Local-energy lower bounds in the ¹S sector of charges −1, −1, +2 with masses 1, 1, 1

Particles 1, 2 and 3 have charges −1, −1, +2 and masses 1, 1, 1, and move in continuous space. The first two are identical, with spin ½. With ħ = 1,
H = p₁²/2 + p₂²/2 + p₃²/2 − 2/r₁ − 2/r₂ + 1/r₁₂,
where r₁ and r₂ are measured from particle 3 and p₃ = −p₁ − p₂.
The ¹S sector has L = 0, even parity and symmetry in the positions of 1 and 2. Its continuum starts at E∞ = −1, the 1s energy of the pair (1, 3), whose reduced mass is 0.5. Bound the bottom E₁ of its spectrum from below without knowing any higher level, with gaps relative to the binding energy B = E∞ − E₁.

Bounds and the final range are rounded outwards (lower ends down, upper ends up). Gaps come from the printed numbers.

Barta's inequality. Take φ = exp(−S), which needn't be normalizable. Writing ψ = φf gives ⟨H⟩ = ∫ |φ|² Σᵢ|∇ᵢf|²/(2mᵢ) + ⟨Hφ/φ⟩, so E₁ is at least the infimum of the local energy Hφ/φ = V + Σᵢ(ΔᵢS − |∇ᵢS|²)/(2mᵢ). The poles of the potential V cancel if S's slope in each distance is exactly that pair's reduced mass times its attraction, here 0.5 × 2 and −0.5 × 1. That gives S₀ = r₁ + r₂ − 0.5r₁₂ and, with θᵢ the angle at particle i,
Hφ/φ = −2.25 + 0.5 cos θ₁ + 0.5 cos θ₂ − cos θ₃.
This is least on a straight line, since a stationary triangle would need all three cosines' coefficients to share a strict sign. With particle 1, 2 or 3 in the middle it is −3.25, −3.25 or −0.25, so E₁ ≥ −3.25. Dropping the repulsion and p₃² gives −4, which is worse. From above, 145 Hylleraas terms give E₁ ≤ −1.47098, which sets the scale B ≈ 0.4710.

Cubic corrections. Take S = S₀ + P/(ℓ² + r₁² + r₂²) with ℓ = 3, where the cubic P leaves those slopes unchanged wherever two particles meet. Hφ/φ is concave in P, so the best P solves a convex problem. Its terms were dropped one at a time, always the one least missed on a sample of triangles. The table admits them in the reverse order, and gives the best bound so far:
term added | E₁ ≥ | gap/B
r₁₂² | −3.25 | 3.8
(r₁³ + r₂³) | −2.57 | 2.3
(r₁ + r₂)(r₁r₂ − r₁₂²) | −2.265 | 1.7
r₁₂³ | −2.257 | 1.7
[r₁r₂(r₁ + r₂ − r₁₂) + r₁₂(r₁² + r₂²)/2] | −2.039 | 1.2
(r₁² + r₂²) | −1.981 | 1.1
With all the terms, ℓ = 0.4 gives −2.338, ℓ = 1 gives −2.132 and ℓ = 8 gives −2.332.

Certificates. Clearing denominators turns Hφ/φ − E into a polynomial of degree 11, and its Bernstein coefficients are checked to be nonnegative on boxes of size and shape that cover all triangles, however large. With P's coefficients rounded, which can cost a little,
P = 1.9r₁₂² − 0.65(r₁³ + r₂³) proves E₁ ≥ −2.57;
P = 1.9r₁₂² − 0.25(r₁³ + r₂³) − 0.11(r₁ + r₂)(r₁r₂ − r₁₂²) proves E₁ ≥ −2.309;
P = 0.45(r₁² + r₂²) + 1.8r₁₂² − 0.63(r₁³ + r₂³) − 0.37r₁₂³ − 0.55(r₁ + r₂)(r₁r₂ − r₁₂²) + 0.69[r₁r₂(r₁ + r₂ − r₁₂) + r₁₂(r₁² + r₂²)/2] proves E₁ ≥ −1.99. On a few triangles, the local energy of S₀ compares as follows with that for the last P, whose three parts use the unrounded slopes:
r₁, r₂, r₁₂ | Hφ/φ for S₀ | S's three slopes | V | terms linear in S | quadratic term | Hφ/φ
1, 2, 1 | −3.25 | 0.991, 0.710, −0.0618 | −2.00 | 2.62 | −2.21 | −1.59
1, 5, 4 | −3.25 | 1.02, 0.255, 0.316 | −2.15 | 2.29 | −1.22 | −1.08
1, 5, 6 | −0.25 | 1.08, 0.263, 0.265 | −2.23 | 2.30 | −1.39 | −1.32
2, 3, 4 | −1.22 | 0.828, 0.500, 0.363 | −1.417 | 0.893 | −1.329 | −1.853
3, 4, 5 | −1.55 | 0.723, 0.426, 0.356 | −0.967 | 0.509 | −1.106 | −1.564
6, 8, 10 | −1.55 | 0.732, 0.388, 0.237 | −0.48333 | 0.20756 | −0.92019 | −1.19596

What holds the cubic bound down at ℓ = 3. The dual optimum (uncertified) is a distribution over the triangles where Hφ/φ is least, here with r₁ ≤ r₂. Each row merges nearby triangles and shows the heaviest:
weight | r₁, r₂, r₁₂
45% | 2.02, 2.02, 3.41
35% | 0.792, 0.792, ≈ 0 (flat)
14% | infinitely large, as ≈ 0 : 1.00 : 1.00 (flat)
3% | ≈ 0, 1.61, 1.61 (flat)
3% | infinitely large, as 1.00 : 1.00 : ≈ 0 (flat)
< 1% | all others

Higher degrees. Take S = S₀ + P/(ℓ² + r₁² + r₂²)ⁿ, with P of degree 2n + 1 and ℓ from a coarse scan:
n | coefficients | ℓ | E₁ ≥ | gap/B | seconds
1 | 6 | 3 | −1.981 | 1.1 | 0.4
2 | 23 | 2 | −1.5473 | 0.16 | 1
3 | 55 | 2 | −1.4854 | 0.031 | 6
4 | 106 | 2 | −1.47393 | 0.0063 | 30
So −1.47393 ≤ E₁ ≤ −1.47098. The binding energy lies between 0.47098 and 0.47393.